Ground-state bootstrap of a Kerr oscillator

A bosonic mode a has, with no cut-off on the number of quanta,
  H = 0.25a†³a³ − a†²a² − a†a − 0.25(a†³a + a†a³).
Bound its lowest eigenvalue E₀ on both sides.

Bounds, including derived ones, are rounded outwards (lower ones down, upper ones up). Widths and growth factors come from the printed numbers, and keep two significant digits.

Means are taken in a ground state, averaged over a → −a and complex conjugation, so they are real. The equation of motion is
  [a, H] = 0.75a†²a³ − 0.75a†²a − 2a†a² − 0.25a³ − a
For y(m, n) = ⟨a†ᵐaⁿ⟩, stationarity is the recursion
  0.75(m − n) y(m + 2, n + 2) − 0.25(m − 3n) y(m + 2, n) + 0.25(m − n)(3m + 3n − 11) y(m + 1, n + 1) − 0.25(3m − n) y(m, n + 2) + 0.75n(n − 1) y(m + 1, n − 1) + 0.25(m − n)(m² + mn + n² − 7m − 7n + 2) y(m, n) − 0.75m(m − 1) y(m − 1, n + 1) + 0.25n(n − 2)(n − 1) y(m, n − 2) − 0.25m(m − 2)(m − 1) y(m − 2, n) = 0
Some of its first cases, as ⟨[O, H]⟩ = 0, are
  O = a²: 1.5⟨a†²a⁴⟩ − 0.5⟨a⁴⟩ − 2.5⟨a†a³⟩ − 1.5⟨a†²a²⟩ − 4⟨a²⟩ − 1.5⟨a†a⟩ = 0
  O = a†a³: 1.5⟨a†³a⁵⟩ + 0.5⟨a†²a⁴⟩ − 2⟨a†³a³⟩ − 6.5⟨a†a³⟩ − 4.5⟨a†²a²⟩ − 1.5⟨a†a⟩ = 0
  O = a⁴: 3⟨a†²a⁶⟩ − ⟨a⁶⟩ + ⟨a†a⁵⟩ − 3⟨a†²a⁴⟩ − 10⟨a⁴⟩ − 9⟨a†a³⟩ − 6⟨a²⟩ = 0
  O = a†a⁵: 3⟨a†³a⁷⟩ − 0.5⟨a†a⁷⟩ + 7⟨a†²a⁶⟩ − 3.5⟨a†³a⁵⟩ − 9⟨a†a⁵⟩ − 15⟨a†²a⁴⟩ − 15⟨a†a³⟩ = 0
No operator lowers the ground energy, so ⟨O†[H, O]⟩ ≥ 0:
  O = a: −0.75⟨a†³a³⟩ + ⟨a†a³⟩ + 2⟨a†²a²⟩ + ⟨a†a⟩ ≥ 0
  O = a†: 0.75⟨a†³a³⟩ − ⟨a†a³⟩ + 0.25⟨a†²a²⟩ − 1.5⟨a²⟩ − 5⟨a†a⟩ − 1 ≥ 0
  O = a†a: ⟨a†a³⟩ ≥ 0
  O = a²: −1.5⟨a†⁴a⁴⟩ + 2⟨a†²a⁴⟩ + 2.5⟨a†³a³⟩ + 1.5⟨a†a³⟩ + 4⟨a†²a²⟩ ≥ 0
  O = a†²: 1.5⟨a†⁴a⁴⟩ − 2⟨a†²a⁴⟩ + 9.5⟨a†³a³⟩ − 11.5⟨a†a³⟩ − ⟨a†²a²⟩ − 12⟨a²⟩ − 31⟨a†a⟩ − 8 ≥ 0

For a short certificate, H equals −16.2 + Σ v†Gv, where the positive pivots of G's Gaussian elimination show that it is a sum of squares:
  v = (a², a†a, 1), G = [0.0479, 0.1262, −0.8548; 0.1262, 0.3411, −2.2993; −0.8548, −2.2993, 15.6315], pivots ≈ 0.048, 0.0086, 0.12
    v†Gv = 0.1262(a†³a + a†a³) + 0.389a†²a² − 0.8548(a†² + a²) − 4.2575a†a + 15.6315
  v = (a†a², a, a†), G = [0.25, −0.8195, −0.3762; −0.8195, 2.689, 1.231; −0.3762, 1.231, 0.5685], pivots ≈ 0.25, 0.0027, 6.1×10⁻⁴
    v†Gv = 0.25a†³a³ − 0.3762(a†³a + a†a³) − 1.389a†²a² + 0.8548(a†² + a²) + 3.2575a†a + 0.5685
So E₀ ≥ −16.2.

By themselves, squares O†O with O above degree 3 add nothing, since their leading terms can't cancel. They count in the rows that impose both ⟨O†O⟩ ≥ 0 and ⟨O†[H, O]⟩ ≥ 0. The table has the least and greatest ⟨H⟩ that the constraints allow, for all O up to a degree, from exactly checked semidefinite duals. The width between them is relative to 3.52, the best upper bound's gain over the best coherent state, whose energy is about −12.158.

constraints | free moments | lower | upper | width | seconds
squares only | 9 | −15.86 | none | — | 0.02
both, degree 3 | 11 | −15.86 | −7.18 | 2.5 | 0.06
both, degree 4 | 14 | −15.707 | −10.61 | 1.4 | 0.07
both, degree 5 | 17 | −15.692 | −15.600 | 0.026 | 0.1
both, degree 6 | 20 | −15.67489105 | −15.621 | 0.015 | 0.2
both, degree 7 | 23 | −15.67489105 | −15.67463 | 7.4×10⁻⁵ | 0.5
both, degree 8 | 26 | −15.67489105 | −15.67489104 | 2.8×10⁻⁹ | 0.7

A trial state with 70 oscillator states gives E₀ ≤ −15.67489104. With constraints left out at degree 6, and a looser tolerance that alone can cost up to 4×10⁻⁸, each bound's distance from the opposite end of the best interval, [−15.67489105, −15.67489104], grows by the factor in brackets:

restriction | lower | upper
O above degree 3 only annihilates | −15.735 (×6.0×10⁶) | −8.86 (×130)
O above degree 3 has at most one creation operator | −15.726 (×5.1×10⁶) | −12.78 (×54)
⟨O†[H, O]⟩ ≥ 0 only to degree 5, stationarity kept | −15.67489129 (×25) | −15.611 (×1.2)
⟨O†O⟩ only to degree 5 | −15.67527 (×38000) | −15.617 (×1.1)

With ⟨H⟩ at most the trial state's energy, the constraints bound other means, beside uncertified values.

mean of | certified at degree 6 | an optimum with squares only
a†a | [5.20590, 5.20592] | 5.19
a†²a² | [23.30598, 23.30599] | 23.11
a†² + a² | [8.09774, 8.09775] | 8.08

The best coherent state, rounded to a = 2.1, gives E₀ ≤ −12.140. On the Fock states |3⟩, |5⟩, |7⟩, |9⟩, |11⟩,
  H = [−7.5, −1.5√5, 0, 0, 0; −1.5√5, −10, −1.25√42, 0, 0; 0, −1.25√42, 3.5, −10.5√2, 0; 0, 0, −10.5√2, 45, −2.25√110; 0, 0, 0, −2.25√110, 126.5],
and the vector (0.41, 1, 0.53, 0.14, 0.02) gives E₀ ≤ −15.6692. The ratio ⟨a†²a²⟩/⟨a†a⟩² is in [0.8599, 0.8600], so the number distribution is narrower than Poisson's.